A sum of squares for the XY model on an infinite two-leg ladder

Each site has a spin ½ with Pauli matrices X, Y, Z, and a string is a product of these. H is the sum of h over all shifts of the site numbers by multiples of 2. Enclose the ground-state energy per cell, e₀, for
  (a) h = −4X₁X₂ − 3X₁X₃ − 3X₂X₄ − Y₁Y₂ − 2Y₁Y₃ − 2Y₂Y₄
  (b) h = X₁X₂ + 3X₁X₃ + 3X₂X₄ − 2Y₁Y₂ − Y₁Y₃ − Y₂Y₄

Bounds are rounded outwards (lower ones down, upper ones up). Unless stated otherwise, percentages come from the rounded numbers as printed.

(a) Giving each term its own lowest eigenvalue, e₀ ≥ −15. The aim is to write the energy as a constant plus squares A†A, whose means cannot be negative. H is unchanged by shifts. Average the ground state over them, and write ≃ between operators that then have equal means. In A†A, two strings with real coefficients leave a cross term only if they commute, and a relative factor i reverses that. Take
  A₁ = Y₁Y₂ − 10Y₁Y₃ + Y₃Y₅ − iX₁Z₂Y₄ − 10iY₁Z₃X₅ − iX₃Z₄Y₆
    A₁†A₁ = 204 − 20Y₂Y₃ + 2Y₁Y₂Y₃Y₅ − 20Y₁Y₅ + 20Z₁Z₂Y₃Y₄ − 200X₃X₅ + 20Y₁Z₃Z₄Y₆ − 2Z₃Z₄Y₅Y₆ ≃ 204 − 20Y₂Y₃ + 2Y₁Y₂Y₃Y₅ − 20Y₁Y₅ + 18Z₁Z₂Y₃Y₄ − 200X₁X₃ + 20Y₁Z₃Z₄Y₆
  A₂ = 4 − Y₂Y₄ − 3X₄X₆ − Y₃Y₄
    A₂² = 27 − 8Y₂Y₄ − 24X₄X₆ − 8Y₃Y₄ + 2Y₂Y₃ ≃ 27 − 8Y₂Y₄ − 24X₂X₄ − 8Y₁Y₂ + 2Y₂Y₃
  A₃ = 4X₃ − 4X₄ − iY₁Z₃ − iZ₃Y₅ + iZ₄Y₆
    A₃†A₃ = 35 − 32X₃X₄ − 8Y₁Y₃ − 8Y₃Y₅ − 8Y₄Y₆ + 2Y₁Y₅ − 2Y₁Z₃Z₄Y₆ − 2Z₃Z₄Y₅Y₆ ≃ 35 − 32X₁X₂ − 16Y₁Y₃ − 8Y₂Y₄ + 2Y₁Y₅ − 2Y₁Z₃Z₄Y₆ − 2Z₁Z₂Y₃Y₄
Let W = A₁†A₁ + 10A₂² + 10A₃†A₃, and compare it with the energy term by term:
operator | coefficient in W | in 80h
X₁X₂ | 10·(−32) = −320 | −320
X₁X₃ | −200 | −240
X₂X₄ | 10·(−24) = −240 | −240
Y₁Y₂ | 10·(−8) = −80 | −80
Y₁Y₃ | 10·(−16) = −160 | −160
Y₂Y₄ | 10·(−8) + 10·(−8) = −160 | −160
Y₂Y₃ | −20 + 10·2 = 0 | 0
Y₁Y₂Y₃Y₅ | 2 | 0
Y₁Y₅ | −20 + 10·2 = 0 | 0
Z₁Z₂Y₃Y₄ | 18 + 10·(−2) = −2 | 0
Y₁Z₃Z₄Y₆ | 20 + 10·(−2) = 0 | 0
1 | 204 + 10·27 + 10·35 = 824 | 0
So 80h ≃ W − 824 − 40X₁X₃ − 2Y₁Y₂Y₃Y₅ + 2Z₁Z₂Y₃Y₄. As ⟨W⟩ ≥ 0 and no string's mean exceeds 1 in size, e₀ ≥ (−824 − 40 − 2 − 2)/80 = −10.85.

For an upper bound, take the uniform mixture with X₁X₂ = X₁X₃ = 1, repeated every two sites. Only products of the fixed strings have nonzero means, so ⟨X₂X₄⟩ = 1, ⟨Y₁Y₂⟩ = ⟨Y₁Y₃⟩ = ⟨Y₂Y₄⟩ = 0. This gives ⟨h⟩ = −4 − 3 − 3 = −10.

Hence −10.85 ≤ e₀ ≤ −10, a gap of 8.5% of the trial energy's depth below the spectrum's mean (at 0). A ring of 12 sites gives −10.339 (uncertified). Of the unrounded lower bound's slack in that ring, in shares rounded to add up, the squares in turn hold 21%, 45%, 22%, and the leftover terms 12%.

(b) Term by term, e₀ ≥ −11. Average as before. Take
  A₁ = 10 + 9X₁X₃ − 6X₃X₄ − 6Y₃Y₄ − 5X₂X₃
    A₁² = 278 + 180X₁X₃ − 120X₃X₄ − 120Y₃Y₄ − 100X₂X₃ − 108X₁X₄ − 90X₁X₂ − 72Z₃Z₄ + 60X₂X₄ ≃ 278 + 180X₁X₃ − 210X₁X₂ − 120Y₁Y₂ − 100X₂X₃ − 108X₁X₄ − 72Z₁Z₂ + 60X₂X₄
  A₂ = 3Y₁Y₂ − Y₁Y₃ − Y₂Y₄ − 3iY₁Z₂X₄
    A₂†A₂ = 20 − 6Y₂Y₃ − 6Y₁Y₄ + 18X₂X₄ + 2Y₁Y₂Y₃Y₄
  A₃ = 10X₃ + 3X₄ + 6X₅ − 3iY₁Z₃ − 2iZ₃Y₄
    A₃†A₃ = 158 + 60X₃X₄ + 120X₃X₅ − 60Y₁Y₃ − 40Y₃Y₄ + 36X₄X₅ + 12Z₃Z₄ + 12Y₁Y₄ ≃ 158 + 60X₁X₂ + 120X₁X₃ − 60Y₁Y₃ − 40Y₁Y₂ + 36X₂X₃ + 12Z₁Z₂ + 12Y₁Y₄
  A₄ = 3X₃ + 10X₄ + 6X₆ − 3iY₂Z₄ − 2iY₃Z₄
    A₄†A₄ = 158 + 60X₃X₄ + 36X₃X₆ + 12Z₃Z₄ + 120X₄X₆ − 60Y₂Y₄ − 40Y₃Y₄ + 12Y₂Y₃ ≃ 158 + 60X₁X₂ + 36X₁X₄ + 12Z₁Z₂ + 120X₂X₄ − 60Y₂Y₄ − 40Y₁Y₂ + 12Y₂Y₃
Let W = A₁² + 6A₂†A₂ + 3A₃†A₃ + 3A₄†A₄:
operator | in W | in 180h
X₁X₂ | −210 + 3·60 + 3·60 = 150 | 180
X₁X₃ | 180 + 3·120 = 540 | 540
X₂X₄ | 60 + 6·18 + 3·120 = 528 | 540
Y₁Y₂ | −120 + 3·(−40) + 3·(−40) = −360 | −360
Y₁Y₃ | 3·(−60) = −180 | −180
Y₂Y₄ | 3·(−60) = −180 | −180
X₂X₃ | −100 + 3·36 = 8 | 0
X₁X₄ | −108 + 3·36 = 0 | 0
Z₁Z₂ | −72 + 3·12 + 3·12 = 0 | 0
Y₂Y₃ | 6·(−6) + 3·12 = 0 | 0
Y₁Y₄ | 6·(−6) + 3·12 = 0 | 0
Y₁Y₂Y₃Y₄ | 6·2 = 12 | 0
1 | 278 + 6·20 + 3·158 + 3·158 = 1346 | 0
So 180h ≃ W − 1346 + 30X₁X₂ + 12X₂X₄ − 8X₂X₃ − 12Y₁Y₂Y₃Y₄. Thus e₀ ≥ (−1346 − 30 − 12 − 8 − 12)/180 = −352/45 ≥ −7.8223.

For an upper bound, take these blocks side by side (unnormalized, with Z = 1 on ↑), repeated every four sites:
  7|↑↑⟩ − 6|↑↓⟩ + 6|↓↑⟩ − 7|↓↓⟩ on sites 2 and 4, with ⟨X₂⟩ = 84/85, ⟨Y₂⟩ = ⟨Y₄⟩ = 0, ⟨X₄⟩ = −84/85, ⟨X₂X₄⟩ = −1, ⟨Y₂Y₄⟩ = 13/85
  7|↑↑⟩ − 6|↑↓⟩ + 6|↓↑⟩ − 7|↓↓⟩ on sites 3 and 5, with ⟨X₃⟩ = 84/85, ⟨Y₃⟩ = ⟨Y₅⟩ = 0, ⟨X₅⟩ = −84/85, ⟨X₃X₅⟩ = −1, ⟨Y₃Y₅⟩ = 13/85
A term's mean is the product of its parts' means in the blocks. The terms of h and of its shift by 2 give e₀ ≤ [(−84/85)·(84/85) + 3·(−84/85)·(84/85) + 3·(−1) − 13/85 + (84/85)·(−84/85) + 3·(−1) + 3·(−84/85)·(84/85) − 13/85]/2 ≤ −7.0593.

Hence −7.8223 ≤ e₀ ≤ −7.0593, a gap of 11% of the trial energy's depth below the spectrum's mean (at 0). A ring of 12 sites gives −7.311. The squares hold 26%, 15%, 22%, 22%, and the leftover terms 15%.